A moment hierarchy for spins 5/2 on a polyhedron of 16 triangles and 4 quadrilaterals

All 14 sites have spin s = 5/2. H = Σ J Sᵢ·Sⱼ over 32 bonds:
J = 1 on the path 1–2–…–14, 1–3, 1–8, 1–9, 2–4, 2–5, 2–10, 3–6, 3–7, 4–6, 5–10, 5–12, 6–12, 7–13, 8–13, 8–14, 9–11, 9–14, 11–13, 11–14
It has 7.8×10¹⁰ states and 16 site symmetries. Enclose its ground-state energy E₀.

Bounds are rounded outwards (lower ones down, upper ones up). Gaps and percentages come from the printed bounds.

Luttinger–Tisza. As a matrix, J + diag(μ) ⪰ 0 for μ = 3 on {1,4,7,10,12,14} and 2 on {2,3,5,6,8,9,11,13}. Then H + ½Σ μSᵢ² is a sum of squares, and E₀ ≥ −½Σ μ s(s+1) = −½(6×3×8.75 + 8×2×8.75) ≥ −148.75. With s² instead, unentangled states have ⟨H⟩ ≥ −106.25.

Or split H into solvable pieces and their symmetry images, and add up the minima. S(A) sums the spins on the sites A:
  S₄·S(2,3,5,6) ≥ −(5/2)×(10 + 1) = −27.5; likewise S₁₄·S(8,9,11,13)
  0.5 S(1,2,3)² ≥ 0.5×(1/2)×(3/2) = 0.375 [8 images]
Subtract the squares' s(s+1) terms, 12×8.75 = 105. So E₀ ≥ −2×27.5 + 8×0.375 − 105 = −157.

From above, couple spins of sizes a and b to c (a ⊗ b → c), step by step. In a coupled state Sᵢ acts as gᵢS(A) (projection theorem), with g = 1 at first. Joining A to B adds the energy K times the product S(A)·S(B), where K = Σ J gᵢgⱼ over the bonds between them:
  Align S(1,10,12,14) to 10: g = 1/4.
  Align S(2,6) to 5: g = 1/2.
  Align S(3,5) to 5: g = 1/2.
  Align S(8,11) to 5: g = 1/2.
  Align S(9,13) to 5: g = 1/2.
  S(2,6) with S(3,5), 5 ⊗ 5 → 8: product (72 − 30 − 30)/2 = 6, K = 4×1×(1/2)×(1/2) = 1, energy 6; g scales by 1/2 and 1/2.
  S(2,3,5,6) with S₄, 8 ⊗ 5/2 → 11/2: product (35.75 − 72 − 8.75)/2 = −22.5, K = 4×1×(1/4) = 1, energy −22.5; g scales by (72 − 22.5)/35.75 = 18/13 and −5/13.
  S(8,11) with S(9,13), 5 ⊗ 5 → 7: product (56 − 30 − 30)/2 = −2, K = 4×1×(1/2)×(1/2) = 1, energy −2; g scales by 1/2 and 1/2.
  S(2…6) with S(8,9,11,13), 11/2 ⊗ 7 → 25/2: product (168.75 − 35.75 − 56)/2 = 38.5, K = 0, energy 0; g scales by (35.75 + 38.5)/168.75 = 11/25 and 14/25.
  S(1,10,12,14) with S(2…6,8,9,11,13), 10 ⊗ 25/2 → 5/2: product (8.75 − 110 − 168.75)/2 = −135, K = 6×1×(99/650)×(1/4) + 10×1×(7/50)×(1/4) = 188/325, energy −5076/65; g scales by (110 − 135)/8.75 = −20/7 and 27/7.
  S(1…6,8…14) with S₇, 5/2 ⊗ 5/2 → 0: product (0 − 8.75 − 8.75)/2 = −8.75, K = 2×1×(2673/4550) + 2×1×(27/50) = 1026/455, energy −513/26.
So E₀ ≤ 6 − 22.5 − 2 − 5076/65 − 513/26 = −7561/65, with S = 0.

Matrix-product states of spin 1 keeping 10, 30, 100 and 300 multiplets (46 s) certify E₀ ≤ −115.40, −119.23, −119.86 and −120.80. From below, minimize ⟨H⟩ over moments that obey ⟨O†O⟩ ≥ 0 for O in a growing span of operators, and two commutator conditions that any ground state meets. Quadratics are Sᵢ·Sⱼ, Sᵢ×Sⱼ and the symmetric traceless tensors SᵢᵃSⱼᵇ (also with i = j). Gaps are relative to the best trial energy, −120.80:
  the identity and the 14 spins, which is Luttinger–Tisza with the best μ (13 moments, <0.1 s): E₀ ≥ −148.75, gap 23%
  + quadratics on the 32 bonds (153 moments, 0.2 s): E₀ ≥ −124.47, gap 3.0%
  + quadratics on 76 pairs within distance 2 (338 moments, 0.5 s): E₀ ≥ −123.07, gap 1.9%
  + quadratics on all 91 pairs (350 moments, 0.6 s): E₀ ≥ −122.83, gap 1.7%
  + ⟨[H, Sᵢ·Sⱼ×Sₖ]⟩ = 0 (350 moments, 0.5 s): E₀ ≥ −122.79, gap 1.6%
  + ⟨[O†, [H, O]]⟩ ≥ 0 (350 moments, 2 s): E₀ ≥ −122.44, gap 1.4%
  + Sᵢ(Sⱼ·Sₖ) and Sᵢ·Sⱼ×Sₖ on connected sites (3011 moments, 18 s): E₀ ≥ −121.52, gap 0.60%
So −8.680 ≤ E₀/14 ≤ −8.628. Entanglement gains at least −106.25 + 120.8 = 14.55, and the enclosure's width, 0.72, is 4.9% of that.

The quadratics gain 25.92 in reaching −122.83. That bound falls to −125.72 (11% of the gain lost) without Sᵢ·Sⱼ, falls to −143.15 (78% of the gain lost) without Sᵢ×Sⱼ and falls to −122.87 (under 1% of the gain lost) without the tensors.

Uncertified mean ⟨Sᵢ·Sⱼ⟩ in the last relaxation (trial state in brackets), for 67 of the 91 pairs:
  distance 1: −5.21 (−5.51) on 16 pairs like 1–2, 0.34 (1.35) on 8 pairs like 2–3, −5.11 (−5.44) on 8 pairs like 2–4
  distance 2: 5.84 (5.86) on 8 pairs like 1–4, −4.05 (−4.39) on 16 pairs like 1–5, 5.71 (5.75) on 4 pairs like 1–7, 5.69 (5.74) on 4 pairs like 2–6
  distance 3: 5.18 (5.26) on 2 pairs like 1–12
  distance 4: 5.69 (5.69) on 4–14
The pieces' gap of 30% arises as the trial state's unrounded correlations give S₄·S(2,3,5,6) ≈ −21.8 against −27.5 and 0.5 S(1,2,3)² ≈ 3.5 against 0.375.

With ⟨H⟩ at most the trial energy, quadratics and commutators certify that in any ground state ⟨Sᵢ·Sⱼ⟩, averaged over the 8 pairs like 2–3, is in [−1.73, 2.36], which leaves its sign open. Likewise S(S+1) ≤ 7.4, so the total spin is at most 2.